Five strictly correlated electrons in a dome-shaped cloud with a Gaussian core

In continuous three-dimensional space, five electrons have a density ρ that is the sum of a part ∝ exp(−r²), holding 2, and a part ∝ √(1 − r²/100) for r < 10, holding 3. Pairs at distance d repel with w = exp(−d/5)/d. V is the least mean repulsion of any plan, a joint distribution of the 5 positions with density ρ.

Bounds on V are rounded outwards (lower ones down, upper ones up), and percentages come from the printed numbers unless stated otherwise.

A first bound uses only ∫r²ρ = 2·1.5 + 3·50 = 153. As Σ_{i<j} d² = 5Σ|r_i|² − |Σr_i|², the mean d² of the 10 pairs is at most (1/2)·153 = 76.5, and since w is falling and convex in d², V is at least 10 times w at that d²: V ≥ 0.198.

Upper bounds. The mean number N(r) within r is 1, 2, … at r = 1.08, 2.16, 6.06, 7.95. Cut ρ into 2000 thin shells of equal weight, deal them into 400 equally likely configurations, optimize each one's angles and rotate it at random. Placing electrons at N(r) = t, 1 + t, 2 + t, … for 0 < t < 1 gives V ≤ 0.63926, the zigzag t, 2 − t, 2 + t, 4 − t, 4 + t gives 0.60392, and annealing the deal gives 0.60226 (6 s).

Lower bounds. Suppose w ≥ g = u(r) + u(r′) + Σ_{l≤L} K_l(r, r′) P_l(cos θ) at all radii and mutual angles θ, where each kernel K_l is positive semidefinite. Summed over all pairs and self-pairs, its term is a sum of squared multipole moments, which average at least those of ρ (zero for l > 0). So V ≥ 4∫ρu + ½∬ρρK₀ − ½Σ∫ρK_l(r, r). A semidefinite program finds g in 18 radial splines, and interval arithmetic checks it everywhere, lowering it slightly where needed. Gaps to the best plan are relative to its repulsion:
L | unknowns | V ≥ | gap | time | g at r = r′ = 4.7
0 | 171 | 0.51324 | 15% | 3 s | 0.0162
1 | 342 | 0.60062 | 0.27% | 4 s | 0.0322 + 0.0169 cos θ
2 | 513 | no gain | 0.27% | 4 s | 0.0323 + 0.0171 cos θ + 0.0001 P₂
3 | 684 | no gain | 0.27% | 6 s | 0.0324 + 0.0172 cos θ + 0.0001 P₂
4 | 855 | no gain | 0.27% | 8 s | 0.0323 + 0.0171 cos θ + 0.0001 P₂
Terms of g under 0.00005 in size are left out.

So 0.60062 ≤ V ≤ 0.60226. What follows is uncertified. In the best plan, multipole fluctuations account for 62% of the unrounded gap (l = 0) and 8% (l = 1). The rest is any other l, w − g on the plan's pairs, and discretization.

The bound's derivative approximates the Kantorovich potential v = δV/δρ; a trap −v would balance the repulsion. The last three columns are averages over the best plan, for an electron at r and for the count within r:
r | N(r) | ρ | v − v(9.4) | outward force | distance to nearest neighbour | count's variance
0.54 | 0.20 | 0.27 | 0.767 | 0.18 | 2.3 | 0.16
0.84 | 0.60 | 0.18 | 0.710 | 0.21 | 2.1 | 0.24
1.1 | 1.03 | 0.11 | 0.652 | 0.22 | 2.1 | 0.11
1.5 | 1.59 | 0.039 | 0.563 | 0.22 | 2.2 | 0.25
2.3 | 2.03 | 0.0030 | 0.407 | 0.18 | 2.5 | 0.10
4.7 | 2.49 | 0.0011 | 0.146 | 0.064 | 4.7 | 0.25
6 | 2.97 | 0.00097 | 0.0799 | 0.039 | 6.0 | 0.06
7 | 3.46 | 0.00087 | 0.0467 | 0.028 | 7.0 | 0.25
7.8 | 3.91 | 0.00076 | 0.0271 | 0.021 | 7.7 | 0.63
8.6 | 4.38 | 0.00062 | 0.0121 | 0.017 | 8.5 | 0.66
9.4 | 4.80 | 0.00041 | 0 | 0.013 | 9.4 | 0.30

How closely the rounded series for g follow w at r = r′ = 4.7:
θ | w | L = 1
15° | 0.6377 | 0.0485
30° | 0.2527 | 0.0468
45° | 0.1354 | 0.0442
60° | 0.0831 | 0.0407
75° | 0.0556 | 0.0366
90° | 0.0398 | 0.0322
105° | 0.0302 | 0.0278
120° | 0.0241 | 0.0238
150° | 0.0179 | 0.0176
180° | 0.0162 | 0.0153

Each program's dual is a relaxed pair distribution. In any plan 5 + 2⟨Σ_{i<j} P_l(cos θ)⟩ is a mean square, but these distributions need to keep it nonnegative only for l ≤ L:
l | L = 1 | plan
1 | 0.5 | 0.5
2 | 0.4 | 0.4
3 | 6 | 6
4 | 7 | 8
5 | 4 | 2.8
6 | 6 | 6

Some of the plan's configurations, as radii and angles from the outermost, with their repulsion before rounding:
8.9 at 0°, 8.8 at 109°, 3.2 at 112°, 2.0 at 99°, 0.42 at 64°: repulsion 0.620
9.4 at 0°, 6.6 at 110°, 4.4 at 112°, 1.6 at 88°, 0.63 at 85°: repulsion 0.599
8.0 at 0°, 7.7 at 113°, 4.7 at 120°, 1.4 at 93°, 0.78 at 80°: repulsion 0.588
7.8 at 0°, 6.6 at 115°, 5.5 at 119°, 1.2 at 91°, 0.90 at 85°: repulsion 0.581
7.2 at 0°, 6.9 at 117°, 5.7 at 121°, 1.1 at 90°, 1.0 at 88°: repulsion 0.578